Ground state of 5 particles with the inverse-cube repulsion 1/r³ on a prolate spheroid

5 identical classical particles lie on the spheroid ρ² + (z/1.5)² = 1 (ρ is the distance from the z axis). Each of the 10 pairs adds v = 1/r³, with r the straight-line distance. Enclose the lowest energy E₀ over all configurations.

Bounds, including the cost of any other n, are rounded outwards (lower ones down, upper ones up). Gaps come from the printed bounds.

The tangent in r² at r = 2.37 gives v ≥ 0.18779 − 0.020061r² (rounded outwards). All points lie in a ball of squared radius 2.25, so Σ_pairs r² ≤ 56.25, and E₀ ≥ 0.749. A regular 5-gon at ρ = 1 has the distances 1.176, 1.902. Unrounded, they give v = 0.616, 0.145, so E₀ ≤ 3.81.

The best of 600 numerical descents (point group D3h), with its particles grouped by place on the meridian, and with distances and energies from the unrounded positions:
particles | ρ | z | azimuths φ (°) | nearest r | Σv within
1 | 0 | 1.5 | – | 1.803 | 0
3 | 1 | 0 | 0 120 240 | 1.732 | 0.57735
1 | 0 | −1.5 | – | 1.803 | 0
Pairs between rows add 0.51203 (1 with 2), 0.03704 (1 with 3), 0.51203 (2 with 3). The total, verified and rounded up, gives E₀ ≤ 1.63845.

Let K(x, x′) = Σ_m K_m(s, s′) cos m(φ − φ′), s being the place on the meridian. If each K_m is a positive semidefinite form in a few functions of s, then Σ_ij K, with i = j included, is a sum of squares. Subtracting it and sharing the one-body terms among the pairs gives E₀ ≥ 10 min [v − 2K(x, x′) + W(x) + W(x′)] with W = −K(x, x)/4. With functions adapted to the trial configuration above, a semidefinite program picks K at sampled positions, and the minimum is then bounded rigorously on small cells that cover all positions. Its dual, the relaxed optimum, is a pair distribution that no configuration need have. The table gives its (uncertified) particle count and mean z in zones cut midway between the rows above. Gaps are relative to 5a|v′(a)| = 2.90, with a = 1.73 the median nearest distance.
functions for m = 0, 1, … | relaxed optimum | lower bound | gap | seconds
3 1 | 1.83 at 1.11, 1.37 at −0.02, 1.8 at −1.11 | 1.496 | 4.9% | 4.3
4 2 | 1.12 at 1.5, 2.76 at ≈0, 1.12 at −1.5 | 1.6262 | 0.42% | 4.8
5 3 2 1 | 1 at 1.5, 3 at ≈0, 1 at −1.5 | 1.63812 | 0.011% | 4.4

Most of the best kernel's gap of 0.00033 is lost in passing from sampled positions to whole cells.

The number n of particles with |z| < 1.5 cos(9π/32) ≈ 0.952 is 3 in the trial and 3 in the best kernel's relaxed optimum. Once n is fixed, pairs with two, one or no particles there can have separate minima. For n = 3 a new kernel gives 3 × 0.16272902 + 6 × 0.16790402 + 1 × 0.14270151 ≥ 1.63831. One more kernel is made for n = 0 to 2 together and one for n = 4 to 5 together (14 s in all), and each n takes the best bound from any kernel, the earlier ones included:
n | E, at least
0 | 1.82501
1 | 1.78736
2 | 1.71461
3 | 1.63831
4 | 1.74575
5 | 1.77726
Every ground state thus has n = 3, and any other n costs at least 0.076 more. In all, 1.63831 ≤ E₀ ≤ 1.63845, a gap of 0.0048% against the tangent's 31%.